Bounds on the lowest ²A₁ and ⁴A₁ levels of Li₂H₂⁵⁺ (triangle with a tail, R = 1.25 bohr)

Three electrons move in the continuum around fixed nuclei: H(1), H(2) and Li(1) form an equilateral triangle of side R, and Li(2) is a distance R beyond Li(1), on the line from the triangle's centre, where R = 1.25. In atomic units Ĥ = h₁ + h₂ + h₃ + 1/r₁₂ + 1/r₁₃ + 1/r₂₃, with h = −∇²/2 − 1/r_H(1) − 1/r_H(2) − 3/r_Li(1) − 3/r_Li(2). Energies omit the nuclear repulsion, 1/1.25 + 2·3/1.25 + 9/1.25 + 2·3/2.4148 ≈ 15.285. The point group is C2v, with H(1) at (0, 0.63, −1.28), H(2) at (0, −0.63, −1.28), Li(1) at (0, 0, −0.20) and Li(2) at (0, 0, 1.05). In each of the sectors ²A₁ (totally symmetric) and ⁴A₁, the levels are E₀ ≤ E₁ ≤ …, with each multiplet counted once. Enclose E₀.

Bounds are rounded outwards (lower ones and ρ down, upper ones up). Percentage gaps come from the printed numbers.

The simplest bound unites the centres. With the hydrogen-like g_A = −∇²/2 − 8/r_A, h = (1/8)g_H(1) + (1/8)g_H(2) + (3/8)g_Li(1) + (3/8)g_Li(2), so dropping the repulsion and filling each g's shells gives at least −72 for doublets (1s² 2s) and −48 for quartets (1s 2s 2p). The states of h below −1.59 are counted by the eigenvalues above 1 of its Birman–Schwinger kernel. Expanding that in 2024 Sturmians, with a bound on the rest, shows that eigenvalue number 28 is at most 0.983, so there are only 27: 12×a₁ + 6×b₂ + 6×b₁ + 3×a₂. Gaussian orbitals |i⟩ approximate those, and 3×b₂ + 6×a₁ + 3×b₁ + a₂ more allow for correlation. Bounds on their residuals prove h ≥ Σ eᵢ|i⟩⟨i| − 1.59(1 − P), where P projects on all 40. These are the main ones used below, with their radius about the centre of charge, their mean inverse distance from each kind of centre (which shows where they sit) and their e:

orbital | √⟨r²⟩ | ⟨1/r_H(1)⟩ | ⟨1/r_Li(1)⟩ | ⟨1/r_Li(2)⟩ | e
1a₁ | 0.697 | 0.71 | 2.58 | 1.24 | −8.685
2a₁ | 1.07 | 0.53 | 1.37 | 2.62 | −7.443
3a₁ | 1.44 | 1.22 | 1.06 | 0.59 | −4.618
1b₂ | 1.26 | 0.72 | 1.01 | 0.74 | −4.440
1b₁ | 1.2 | 0.59 | 1.00 | 0.80 | −4.324
4a₁ | 1.5 | 0.53 | 0.98 | 0.88 | −3.579
5a₁ | 2.0 | 0.43 | 0.66 | 0.92 | −3.121
6a₁ | 1.9 | 0.51 | 0.63 | 0.54 | −2.689
1a₂ | 1.9 | 0.50 | 0.62 | 0.54 | −2.681

Without repulsion a configuration has its bare energy, the sum of its e. Bazley's projection restores part of the repulsion: by Cauchy–Schwarz, 1/r₁₂ is at least the operator that is (Q r₁₂ Q)⁻¹ on a set Q of orbital pairs and 0 elsewhere. One use of it is to split Ĥ into pairs, as half the sum of hᵢ + hⱼ + 2/rᵢⱼ. Each term is then above −14.574 (³A₁) as a triplet and −15.015 (¹A₁) as a singlet. That gives (3/4)(−14.574 − 15.015) ≥ −22.192 for doublets, which have on average 3/2 pairs of each kind, and (3/2)(−14.574) ≥ −21.861 for quartets, whose three pairs are all triplets. With the three projected repulsions kept together, a state with an electron outside P is only known to lie above the other two electrons' bound plus that electron's −1.59. That is a ceiling on the bounds, at −16.066 − 1.59 = −17.656 for doublets and −15.340 − 1.59 = −16.930 for quartets. With all pairs in Q, the sectors with the lowest bounds are:

sector | lowest configuration | bare | configurations | E₀ ≥
²A₁ | (1a₁)² 2a₁ | −8.685 − 8.685 − 7.443 = −24.813 | 5790 | −21.562
²B₂ | (1a₁)² 1b₂ | −8.685 − 8.685 − 4.440 = −21.810 | 5325 | −18.973
²B₁ | (1a₁)² 1b₁ | −8.685 − 8.685 − 4.324 = −21.694 | 5325 | −18.821
²A₂ | (1a₁)² 1a₂ | −8.685 − 8.685 − 2.681 = −20.051 | 4880 | −17.690
⁴A₁ | 1a₁ 2a₁ 3a₁ | −8.685 − 7.443 − 4.618 = −20.746 | 2544 | −18.675
⁴B₂ | 1a₁ 2a₁ 1b₂ | −8.685 − 7.443 − 4.440 = −20.568 | 2487 | −18.321
⁴B₁ | 1a₁ 2a₁ 1b₁ | −8.685 − 7.443 − 4.324 = −20.452 | 2487 | −18.158
⁴A₂ | 1a₁ 2a₁ 1a₂ | −8.685 − 7.443 − 2.681 = −18.809 | 2362 | −16.986

The next bare energies in ²A₁ are 1a₁ (2a₁)² at −23.571, (1a₁)² 3a₁ at −21.988 and (1a₁)² 4a₁ at −20.949. The next bare energies in ⁴A₁ are 1a₁ 2a₁ 4a₁ at −19.707, 1a₁ 2a₁ 5a₁ at −19.249 and 1a₁ 2a₁ 6a₁ at −18.817. With Q limited to pairs of the lowest orbitals (55 s in all), the ceiling and the first two levels' bounds are:

orbitals | ²A₁ ceiling | E₀ ≥ | E₁ ≥ | ⁴A₁ ceiling | E₀ ≥ | E₁ ≥
2 | −17.776 | −21.868 | −20.805 | −16.990 | −20.019 | −18.980
3 | −17.751 | −21.826 | −20.705 | −16.975 | −18.965 | −18.815
4 | −17.748 | −21.822 | −20.704 | −16.975 | −18.965 | −18.815
6 | −17.736 | −21.789 | −20.664 | −16.974 | −18.809 | −18.506
9 | −17.729 | −21.751 | −20.619 | −16.960 | −18.779 | −18.060
13 | −17.723 | −21.738 | −20.595 | −16.956 | −18.757 | −17.703
27 | −17.715 | −21.714 | −20.568 | −16.952 | −18.739 | −17.677
33 | −17.684 | −21.653 | −20.501 | −16.943 | −18.703 | −17.652
40 | −17.656 | −21.562 | −20.387 | −16.930 | −18.675 | −17.614

For a normalized ψ of K symmetrized correlated Gaussians, λ = ⟨Ĥ⟩ is an upper bound and r = (Ĥ − λ)ψ is the residual. If λ < ρ ≤ E₁, then (Ĥ − E₀)(Ĥ − ρ) ≥ 0, which gives Temple's E₀ ≥ λ − ‖r‖²/(ρ − λ). Even with half its kinetic energy, h is certified to stay above −14.3. So with T the electrons' kinetic energy and any s > 0, Ĥ + c ≥ (T + s)/2 for c = 42.9 + s/2. Dividing the product by Ĥ + c discounts the residual's short wavelengths, and gives the weighted bound E₀ ≥ λ − μ(ρ + c)/(ρ − λ) for a certified μ ≥ 2⟨r|(T + s)⁻¹|r⟩. Both norms are rounded up far enough to cover the rounding of λ.

²A₁ has ρ = −20.387, s = 10 and c = 47.9:

K | λ | ‖r‖² | μ | Temple's bound | weighted bound | seconds
2 | −19.767 | 64.2 | 1.47 | no bound | no bound | 0.3
4 | −20.949 | 52.6 | 0.501 | −114.6 | −45.476 | 0.6
8 | −21.182 | 40.8 | 0.277 | −72.6 | −30.769 | 1.1
16 | −21.315 | 31.5 | 0.131 | −55.3 | −25.199 | 2.4
32 | −21.366 | 21.1 | 0.0448 | −43.0 | −22.626 | 7.5
64 | −21.385 | 11.8 | 0.0136 | −33.3 | −21.760 | 27
128 | −21.3910 | 5.92 | 0.00309 | −27.29 | −21.4757 | 99

In the last row ρ − λ = 1.0040, so the weighted bound subtracts 0.00309·27.513/1.0040 ≤ 0.0847.

⁴A₁ has ρ = −17.614, s = 10 and c = 47.9:

K | λ | ‖r‖² | μ | Temple's bound | weighted bound | seconds
2 | −17.720 | 53.5 | 1.18 | −522.5 | −354.867 | 0.2
4 | −18.321 | 43.7 | 0.406 | −80.2 | −35.713 | 0.3
8 | −18.507 | 35.3 | 0.182 | −58.1 | −24.680 | 0.7
16 | −18.581 | 23.4 | 0.0792 | −42.8 | −21.062 | 2.4
32 | −18.614 | 14.4 | 0.0266 | −33.1 | −19.420 | 6.8
64 | −18.626 | 7.60 | 0.00776 | −26.14 | −18.859 | 24
128 | −18.6297 | 4.09 | 0.00172 | −22.66 | −18.6810 | 98

In the last row ρ − λ = 1.0157, so the weighted bound subtracts 0.00172·30.286/1.0157 ≤ 0.0513.

Here are the lower bounds together. In brackets is each one's gap to the best upper bound, relative to the ionization energy (the ion's ground energy, from a separate trial function, less this level's upper bound: −15.993 + 21.391 = 5.398 for ²A₁) and the mean electron repulsion (2.015 for ⁴A₁).

method | ²A₁ | ⁴A₁
united centres | −72 (938%) | −48 (1458%)
bare | −24.813 (63%) | −20.746 (105%)
pairs | −22.192 (15%) | −21.861 (160%)
Bazley, 40 orbitals | −21.562 (3.2%) | −18.675 (2.2%)
Temple | −27.29 (109%) | −22.66 (200%)
weighted | −21.4757 (1.6%) | −18.6810 (2.5%)
E₀ ∈ | [−21.4757, −21.3910] | [−18.675, −18.6297]

⁴A₁ − ²A₁ is in [2.7160, 2.8460], and the first row whose bound on ⁴A₁ proves that order is "bare". Adding at least 15.284 for the centres puts ²A₁ above −6.192, at least 5.530 above separated ground-state Li⁺ + Li²⁺ + H⁺ + H⁺ (at most −(3 − 5/16)² − 9/2 ≤ −11.722, by a screened 1s² trial function). Adding at least 15.284 for the centres puts ⁴A₁ above −3.391, at least 6.109 above separated ground-state Li²⁺ + Li²⁺ + H + H⁺ (−9/2 − 9/2 − 1/2 = −9.5). The lowest doublet is ²A₁, as the same methods give ²B₂ ≥ −18.973, ²B₁ ≥ −18.821 and ²A₂ ≥ −17.690. The lowest quartet is ⁴A₁, as the same methods give ⁴B₂ ≥ −18.321, ⁴B₁ ≥ −18.158 and ⁴A₂ ≥ −16.986. The last trial functions have these means, which are not bounds (Σ runs over the electrons or their pairs, and equivalent centres are averaged):

state | kinetic energy | r₁₂ | Σ1/rᵢⱼ | Σ1/r_H(1) | Σ1/r_Li(1) | Σ1/r_Li(2)
²A₁ | 12.205 | 1.23 | 3.195 | 1.992 | 5.998 | 4.937
⁴A₁ | 11.834 | 1.78 | 2.015 | 2.450 | 4.836 | 4.357